A Landau-level droplet of seven spin-polarized fermions at L = 52 with Coulomb repulsion: bounds from smaller clusters

Seven spin-polarized fermions in the plane are restricted to one Landau level, with orbitals of angular momentum 0, 1, 2, … and total angular momentum L = 52, which leaves 2,093 states. A pair of relative angular momentum m (odd) has the energy V_m = (2m − 1)!!/(2m)!!, which is 1/r in the lowest level, scaled. Bound the least interaction energy E.

Bounds are rounded outwards (lower ones down, upper ones up), the certificate's constant down, and the first term of each S(x) up. Gaps come from the printed numbers.

The energy is Σ V_m n_m, where n_m ≥ 0 is the mean number of pairs with that m, so conditions on the n_m bound it from below. The m of the 21 pairs sum to 7/2 times the part of L that isn't in the centre of mass, so Σ m n_m ≤ 7·52/2 = 182, a mean m ≤ 26/3. The optimum, on the convex hull of V_m, is n₇ = 3.5 and n₉ = 17.5, with V₇ = 429/2048 and V₉ ≈ 0.1855, so E ≥ 3.5·(429/2048) + 17.5·0.1855 → 3.97.

The guiding-centre structure factor at wave number √x is a mean square. Averaged over directions, that says S(x) = 3.5 exp(x/2) + Σ n_m L_m(x) ≥ 0, with Laguerre's L_m. With the first term rounded up, that optimum has S(0.4) ≈ 4.28 + 3.5·(−0.458) + 17.5·(−0.492) ≈ −5.9. Imposing it at 19 points up to x = 5 gives 4.56, at n₃ ≈ 2.66, n₅ ≈ 11.08, n₁₅ ≈ 2.37 and n₁₇ ≈ 4.89 (rounded afterwards). The rounded certificate is V_m ≥ 0.3545 − 0.0128 m + 0.0832 L_m(0.4) + 0.0441 L_m(0.5) for m = 1, 3, …, 51, so E ≥ 21·0.3545 − 0.0128·182 − 0.0832·4.28 − 0.0441·4.5 ≥ 4.56.

Clusters give another bound. Let e_k(M) be the least energy of k particles with angular momentum M. Any k of the seven have the same energy per pair as the whole, and a mean internal M ≤ 52(k − 1)/6, so the lower convex hull of e_k over all M ≤ 52 bounds that energy. Only M near the mean are listed, but the hull also takes in the others, bounded by diagonalization or by the hull for k − 1.
k = 3, mean M ≤ 52/3: for M = 13 to 22, e₃ ≥ 0.6986, 0.6823, 0.6234, 0.6234, 0.6117, 0.5682, 0.5682, 0.5597, 0.5255, 0.5255. The hull rests on M = 15 and 18, so E ≥ (21/3)·[(2/9)·0.6234 + (7/9)·0.5682] ≥ 4.06.
k = 4, mean M ≤ 26: for M = 21 to 31, e₄ ≥ 1.4038, 1.3289, 1.3289, 1.305, 1.2838, 1.219, 1.219, 1.2018, 1.1857, 1.1322, 1.1322. The hull rests on M = 26, so E ≥ (21/6)·1.219 ≥ 4.26.

From above, the best single configuration, in the orbitals 0, 6, 7, 8, 9, 10, 12, has n₁, n₃, …, n₁₅ ≈ 2.27, 3.91, 3.71, 2.14, 1.44, 1.38, 1.68, 1.81 and, from all its unrounded n_m, E ≤ 5.10. Diagonalization gives 0.82, 5.33, 3.78, 2.04, 1.56, 1.57, 1.62, 1.48 and E ≤ 4.81, with one unit of L in the centre of mass.
bound | largest matrix | E ≥ | gap/4.81 | time
pairs | 1 | 3.97 | 17% | –
pairs and S(x) | 1 | 4.56 | 5.2% | 20 ms
k = 3 | 40 | 4.06 | 16% | 20 ms
k = 4 | 321 | 4.26 | 11% | 0.2 s

For L = 49 to 54, the best of these methods, rerun at each L, put E in [4.70, 4.97], [4.65, 4.93], [4.61, 4.81], [4.56, 4.81], [4.52, 4.78], [4.47, 4.74].